Spin conditions in density-matrix bounds: methyl isocyanate (CH₃NCO) with C1–H1 at 1.3 Å, (6e, 6o)

The model geometry is Cs, with these bond lengths in Å: C1–N 1.41; C2–N 1.19; C2–O 1.16; C1–H1, C1–H3 1.09; C1–H2 1.09. Angles: C2–N–C1 148°, O–C2–N 169°, H2–C1–N 108°, H1–C1–N 111°. Dihedrals: H1–C1–N–C2 −61°, O–C2–N–C1 180°, C2–N–C1–H2 180°. From there C1–H1 is set to 1.3 Å, the pieces moving rigidly. H is the Coulomb Hamiltonian of 6 electrons in the 6 natural orbitals of a CASSCF/cc-pVDZ solution, averaged equally over triplet and singlet, with 12 inner orbitals kept full. This finite model is defined by its integrals in double precision, and its lower bounds say nothing about the continuum.

Orbitals (main atomic weights):
1: σ(C1–H1); N 2p 36%, C1 2p 27%, H1 1s 21%
2: mixed; N 2p 41%, H1 1s 20%, C1 2p 18%
3: mixed; N 2p 60%, O 2p 21%
4: π*(C2–N, C2–O); C2 2p 48%, N 2p 18%, O 2p 17%
5: σ*(C1–H1); H1 1s 28%, C2 2p 28%, C1 2p 17%
6: π*(C2–N, C2–O); C2 2p 29%, H1 1s 20%, C1 2p 17%

The determinant Φ with occupations |221100⟩ and unpaired spins up lies at −206.5492 hartree. E is H's lowest triplet eigenvalue, in millihartree (mEh) from there, and −E will be called the correlation energy. How much does each way of imposing the spin tighten the lower bound, and can the bounds order the triplet and the singlet of this H?

Energy bounds are rounded outwards (lower ones down, upper ones up), unless marked ≈. The gaps and percentages that follow come from the printed numbers.

⟨H⟩ is linear in the one- and two-electron density matrices (the moments), so its minimum under conditions that every state obeys is a lower bound, here certified in interval arithmetic. The minimizing moments are called the optimum. With annihilators a, occupations n = a†a and their total N, ⟨B†B⟩ ≥ 0 for any linear combination B of monomials aa (D), a†a† (Q) or a†a (G). For aaa (T1) or a†aa (T2), the three-electron terms cancel in ⟨B†B + BB†⟩ ≥ 0. T2′ is ⟨B†B + CC†⟩ ≥ 0, where C is of type a†aa and B adds single annihilators to it.

Full CI (189 triplet functions) gives a state Ψ with the leading weights |221100⟩ 0.947, |212010⟩ 0.011, |111111⟩ 0.011, |122001⟩ 0.0066, |201120⟩ 0.0033, |021120⟩ 0.0030 and occupations 1.964, 1.957, 1.016, 0.984, 0.043, 0.035. Ψ proves E ≤ −45.845 and is numerically exact, so a lower bound's gap to that is its own slack. The lowest singlet (led by |222000⟩ 0.938, |112011⟩ 0.010) is at most −304.301, the lowest quintet (led by |211110⟩ 0.475, |211101⟩ 0.158) is at most 353.3 and the lowest septet (led by |111111⟩ 1.00) is at most 828.2.

With only ⟨X(N − 6)⟩ = 0, for X = 1 or a†a, every spin is admitted, so the singlet caps the bound at −304.301. ⟨X(S_z − 1)⟩ = 0 admits every S ≥ 1. ⟨S²⟩ = 2 on spin-averaged moments admits mixtures, such as 5/6 singlet and 1/6 septet (5/6×0 + 1/6×12 = 2). Those trial states give 5/6×(−304.301) + 1/6×828.2 ≈ −115.6, which is below E and caps that bound. One can also fix ⟨S²⟩ together with any S_z of the triplet. In the top component, S_z = 1, which is Ψ's and has 4 ↑ and 2 ↓ electrons, ⟨S₋S₊⟩ = 2 − 1×2 = 0, so ⟨XS₊⟩ = 0 as well.

Lower bounds on E, with gaps over the correlation energy (– was not run):
imposed | moments | DQG | DQG+T1 | DQG+T1+T2′ | seconds | ⟨S²⟩ at DQG
no spin | 372 | −307 (570%) | −306 (567%) | −305 (565%) | 0.2/0.3/2.1 | 0.00
S², averaged | 372 | −136.4 (198%) | −118.0 (157%) | −117.8 (157%) | 0.2/0.3/1.8 | 2.00
S_z = 1 alone | 948 | −47.846 (4.4%) | −46.239 (0.86%) | – | 1.0/1.9 | 2.00
S², S_z = 0 | 948 | −136.4 (198%) | −118.0 (157%) | – | 1.5/1.5 | 2.00
S², S_z = 1, S₊ | 948 | −47.794 (4.3%) | −46.224 (0.83%) | −45.876 (0.068%) | 1.1/1.7/13 | 2.00

The top component closes 98% of the averaged DQG gap. In a true triplet, the projection theorem gives that component's n↑, n↓ = n/2 ± 1/2 ⟨s·S⟩ for an orbital with occupation n and spin s. At the DQG optima (uncertified):
orbital | n↑, n↓ in Ψ | top component | averaged n | averaged ⟨s·S⟩ | implied n↑, n↓
1 | 0.986, 0.978 | 0.985, 0.974 | 1.796 | 0.323 | 1.060, 0.737
2 | 0.985, 0.972 | 0.985, 0.964 | 1.794 | 0.324 | 1.059, 0.735
3 | 0.996, 0.020 | 0.995, 0.029 | 1.785 | 0.353 | 1.069, 0.716
4 | 0.981, 0.003 | 0.973, 0.004 | 0.219 | 0.362 | 0.291, −0.072
5 | 0.029, 0.014 | 0.036, 0.015 | 0.203 | 0.321 | 0.262, −0.059
6 | 0.023, 0.013 | 0.026, 0.013 | 0.203 | 0.317 | 0.260, −0.057
No triplet has n₁↑ = 1.060, n₂↑ = 1.059, n₃↑ = 1.069, n₄↓ = −0.072, n₅↓ = −0.059 or n₆↓ = −0.057.

Even in the top component, the DQG optimum violates T1, for example on orbitals 1 [σ(C1–H1)], 3 [mixed], 4 [π*(C2–N, C2–O)], 5 [σ*(C1–H1)] and 6 [π*(C2–N, C2–O)]. Take B₁ = a₆↑a₅↑a₃↓, B₂ = a₅↑a₄↑a₁↓ and B₃ = a₅↑a₄↑a₃↓ (braces are anticommutators).
rounded mean of | Ψ | DQG
{B₁†, B₁} = n₃↓n₅↑n₆↑ + (1−n₃↓)(1−n₅↑)(1−n₆↑) = 1 − n₃↓ − n₅↑ − n₆↑ + n₃↓n₅↑ + n₃↓n₆↑ + n₅↑n₆↑ | 0.9496 | 0.9532
{B₂†, B₂} = n₁↓n₄↑n₅↑ + (1−n₁↓)(1−n₄↑)(1−n₅↑) | 0.0165 | 0.0140
{B₃†, B₃} = n₃↓n₄↑n₅↑ + (1−n₃↓)(1−n₄↑)(1−n₅↑) | 0.0009 | 0.0006
{B₁†, B₂} = −[n₅↑ + (1−n₅↑)]a†₃↓a†₆↑a₄↑a₁↓ = −a†₃↓a†₆↑a₄↑a₁↓ | 0.0801 | 0.0941
{B₁†, B₃} = −[n₃↓n₅↑ − (1−n₃↓)(1−n₅↑)]a†₆↑a₄↑ = (1 − n₃↓ − n₅↑)a†₆↑a₄↑ | 0.0055 | 0.0044
{B₂†, B₃} = [n₄↑n₅↑ − (1−n₄↑)(1−n₅↑)]a†₁↓a₃↓ = −(1 − n₄↑ − n₅↑)a†₁↓a₃↓ | 0.0009 | 0.0036
For B = B₁ − 8B₂ + 14B₃, the last column gives ⟨B†B + BB†⟩ = 0.9532 + 64×0.0140 + 196×0.0006 − 16×0.0941 + 28×0.0044 − 224×0.0036 = −0.2220, against 0.8528 in Ψ. Alone, this 3×3 block gives E ≥ −47.789, closing 0.3% of the gap.

There too, the DQG optimum violates T2, for example on orbitals 1 [σ(C1–H1)], 2 [mixed], 4 [π*(C2–N, C2–O)], 5 [σ*(C1–H1)] and 6 [π*(C2–N, C2–O)]. Take B₁ = a†₆↓a₄↑a₂↑, B₂ = a†₅↓a₄↑a₁↑ and B₃ = a†₁↓a₅↑a₄↑.
rounded mean of | Ψ | DQG
{B₁†, B₁} = n₂↑n₄↑(1−n₆↓) + (1−n₂↑)(1−n₄↑)n₆↓ = n₆↓ + n₂↑n₄↑ − n₂↑n₆↓ − n₄↑n₆↓ | 0.9596 | 0.9583
{B₂†, B₂} = n₁↑n₄↑(1−n₅↓) + (1−n₁↑)(1−n₄↑)n₅↓ | 0.9595 | 0.9580
{B₃†, B₃} = (1−n₁↓)n₄↑n₅↑ + n₁↓(1−n₄↑)(1−n₅↑) | 0.0067 | 0.0040
{B₁†, B₂} = −[n₄↑ + (1−n₄↑)]a†₂↑a†₅↓a₆↓a₁↑ = −a†₂↑a†₅↓a₆↓a₁↑ | −0.0053 | −0.0061
{B₁†, B₃} = −[n₄↑ + (1−n₄↑)]a†₁↓a†₂↑a₆↓a₅↑ = −a†₁↓a†₂↑a₆↓a₅↑ | 0.0477 | 0.0521
{B₂†, B₃} = [n₄↑ + (1−n₄↑)]a†₁↑a†₁↓a₅↓a₅↑ = a†₁↑a†₁↓a₅↓a₅↑ | −0.0547 | −0.0574
For B = B₁ − B₂ − 13B₃, the last column gives ⟨B†B + BB†⟩ = 0.9583 + 0.9580 + 169×0.0040 + 2×0.0061 − 26×0.0521 − 26×0.0574 = −0.2425, against 0.3996 in Ψ. Alone, this 3×3 block gives E ≥ −47.773, closing 1.1% of the gap.

With averaged moments, the DQG optimum violates T1, for example on orbitals 1 [σ(C1–H1)], 2 [mixed] and 5 [σ*(C1–H1)]. Take B₁ = a₅↑a₁↓a₁↑ and B₂ = a₅↑a₂↓a₂↑.
rounded mean of | averaged Ψ | DQG
{B₁†, B₁} = n₁↑n₁↓n₅↑ + (1−n₁↑)(1−n₁↓)(1−n₅↑) = 1 − n₁↑ − n₁↓ − n₅↑ + n₁↑n₁↓ + n₁↑n₅↑ + n₁↓n₅↑ | 0.013 | 0.001
{B₂†, B₂} = n₂↑n₂↓n₅↑ + (1−n₂↑)(1−n₂↓)(1−n₅↑) | 0.008 | 0.000
{B₁†, B₂} = [n₅↑ + (1−n₅↑)]a†₁↑a†₁↓a₂↓a₂↑ = a†₁↑a†₁↓a₂↓a₂↑ | 0.006 | 0.015
In the last column B₂ has a mean square of about zero, which by Cauchy–Schwarz leaves no room for such a cross term. For B = B₁ − B₂, ⟨B†B + BB†⟩ = 0.001 + 0.000 − 2×0.015 = −0.029, against 0.009 in the averaged Ψ.

The singlet is bounded with averaged moments and ⟨S²⟩ = 0. With the top component's bounds and the two trial energies, that encloses its height above the triplet.
conditions | singlet ≥ | at least | at most
DQG | −306.68 | −306.68 − (−45.845) = −260.835 | −304.301 − (−47.794) = −256.507
DQG+T1 | −305.509 | −305.509 − (−45.845) = −259.664 | −304.301 − (−46.224) = −258.077
DQG+T1+T2′ | −304.607 | −304.607 − (−45.845) = −258.762 | −304.301 − (−45.876) = −258.425
DQG proves that the singlet is the lower of the two in these orbitals, and the last rung pins the splitting to a width of 0.337, or 0.13% of the trial energies' difference.